Counting the levels of a Green–Sellin–Zachor potential

In the continuum in three dimensions, H = −½∇² + V(r) in atomic units, with V(r) = −(1 + 30/(1 + 1.5(e^(2r) − 1)))/r. For E = −0.01, −0.02 and −0.04, limit the number N(ℓ) of levels below E with angular momentum ℓ, and the total Σ(2ℓ + 1)N(ℓ).

Limits and their constants are rounded outwards to the digits shown (lower ones down, upper ones up), before being turned into whole counts; bounds on q may have an extra margin. The tables' limits and the percentages come from the printed numbers.

In t = ln r, N(ℓ) counts the levels of −d²/dt² − q below −λ², where λ = ℓ + ½ and q = r²(E − V)/0.5. At E = −0.01, q = r(2 − 0.02r + 120/(3e^(2r) − 1)), which peaks at r ≈ 50 and vanishes at 100. As q ≤ 50.01 ≤ 7.5², only ℓ ≤ 6 can count (Hardy). Each nodal interval needs its own share of ∫q₊^p dt, where q₊ = max(q, 0) (Bargmann for p = 1, otherwise Glaser–Martin–Grosse–Thirring):
∫q₊ dt ≈ 124.33, times 1/2, gives N ≤ 62.17/λ
∫q₊² dt ≈ 3518.2, times 3/16, gives N ≤ 659.7/λ³
∫q₊⁴ dt ≈ 5726200, times 945/8192, gives N ≤ 660600/λ⁷
∫√q₊ dt ≈ 31.238, times 2/π, gives N ≤ 19.89, as V is monotonic (Calogero–Cohn)
Solvable wells in t, with y ∝ r^b, give both limits. Morse's c + A(2y − y²) has ⌈(√A − √(λ² − c))/|b| − ½⌉ levels. A negative count means none. Interval arithmetic proves:
(a) Aimed at ℓ = 0, y = r/50 allows q ≥ 50(2y − y²), so N ≥ ⌈6.571 − λ⌉.
(b) Aimed at ℓ = 4, y = r/50 allows q ≤ 9.01 + 41(2y − y²), so N ≤ ⌈5.904 − √(λ² − 9.01)⌉ for λ² > 9.01.
(c) Aimed at ℓ = 0, y = (r/39)^(2/3) allows q ≤ 130(2y − y²), so N ≤ ⌈16.603 − 3λ/2⌉.
The table has the three integral limits that depend on λ, which are to be rounded down, and the lettered ones, which are to be rounded up. Then come the range that all the limits prove, Calogero and Cohn's included, and the true N from a validated node count.
ℓ | p=1 | p=2 | p=4 | (a) | (b) | (c) | proved | N
0 | 124.4 | 5280 | 84600000 | 6.07 | none | 15.86 | 7–16 | 9
1 | 41.5 | 196 | 38700 | 5.07 | none | 14.36 | 6–15 | 8
2 | 24.9 | 42.3 | 1090 | 4.07 | none | 12.86 | 5–13 | 6
3 | 17.8 | 15.4 | 103 | 3.07 | 4.11 | 11.36 | 4–5 | 4
4 | 13.9 | 7.24 | 17.7 | 2.07 | 2.56 | 9.86 | 3 | 3
5 | 11.4 | 3.97 | 4.34 | 1.07 | 1.30 | 8.36 | 2 | 2
6 | 9.57 | 2.41 | 1.35 | 0.07 | 0.14 | 6.86 | 1 | 1
The total, 153, is bracketed by 7 + 18 + 25 + 28 + 27 + 22 + 13 = 140 and 16 + 45 + 65 + 35 + 27 + 22 + 13 = 223. For ℓ ≤ 6, Bargmann alone allows 841, and all the integrals 385. Numerically, as λ rises from ½, N drops at λ ≈ 1.15, 1.68, 2.18, 2.59, 2.78, 3.57, 4.57, 5.57 and 6.57. These have Σλ ≈ 30.66 and Σλ³ ≈ 652.8, which are 49% and 99% of their Lieb–Thirring limits, 62.17 and 659.7.

At E = −0.02, q = r(2 − 0.04r + 120/(3e^(2r) − 1)), which peaks at r ≈ 25 and vanishes at 50.0. As q ≤ 25.01 ≤ 5.5², only ℓ ≤ 4 can count. The integrals are about 74.328, 1017.7, 369010 and 24.738, so N ≤ 37.17/λ, 190.9/λ³, 42570/λ⁷ and 15.75.
Pöschl and Teller's c + Ay/(1 + y)² has ⌈(√(A + b²/4) − 2√(λ² − c))/b − ½⌉ levels.
(a) Aimed at ℓ = 0, y = r/25 allows q ≥ 25(2y − y²), so N ≥ ⌈4.500 − λ⌉.
(b) Aimed at ℓ = 3, y = (r/21)³ allows q ≤ 9.47 + 80y/(1 + y)², so N ≤ ⌈2.524 − 2√(λ² − 9.47)/3⌉ for λ² > 9.47.
(c) Aimed at ℓ = 0, y = √(r/14) allows q ≤ 0.05 + 33(2y − y²), so N ≤ ⌈10.990 − 2√(λ² − 0.05)⌉.
ℓ | p=1 | p=2 | p=4 | (a) | (b) | (c) | proved | N
0 | 74.4 | 1530 | 5450000 | 4.00 | none | 10.10 | 4–11 | 7
1 | 24.8 | 56.6 | 2500 | 3.00 | none | 8.03 | 3–9 | 6
2 | 14.9 | 12.3 | 69.8 | 2.00 | none | 6.02 | 2–7 | 4
3 | 10.7 | 4.46 | 6.62 | 1.00 | 1.42 | 4.01 | 1–2 | 2
4 | 8.26 | 2.10 | 1.14 | 0.00 | 0.34 | 2.01 | 0–1 | 1
The total, 68, is bracketed by 4 + 9 + 10 + 7 = 30 and 11 + 27 + 35 + 14 + 9 = 96.

At E = −0.04, q = 2r(1 − 0.04r + 60/(3e^(2r) − 1)), which peaks at r ≈ 12 and vanishes at 25.0. As q ≤ 12.51 ≤ 4.5², only ℓ ≤ 3 can count. The integrals are about 49.328, 391.91, 34058 and 20.150, so N ≤ 24.67/λ, 73.49/λ³, 3929/λ⁷ and 12.83.
(a) Aimed at ℓ = 0, y = r/12 allows q ≥ 12(2y − y²), so N ≥ ⌈2.964 − λ⌉.
(b) Aimed at ℓ = 0, y = √(r/6.6) allows q ≤ 0.03 + 23(2y − y²), so N ≤ ⌈9.092 − 2√(λ² − 0.03)⌉.
ℓ | p=1 | p=2 | p=4 | (a) | (b) | proved | N
0 | 49.4 | 588 | 503000 | 2.46 | 8.16 | 3–9 | 6
1 | 16.5 | 21.8 | 230 | 1.46 | 6.12 | 2–7 | 4
2 | 9.87 | 4.71 | 6.44 | 0.46 | 4.11 | 1–4 | 2
3 | 7.05 | 1.72 | 0.62 | −0.54 | 2.11 | 0 | 0
The total, 28, is bracketed by 3 + 6 + 5 = 14 and 9 + 21 + 20 = 50.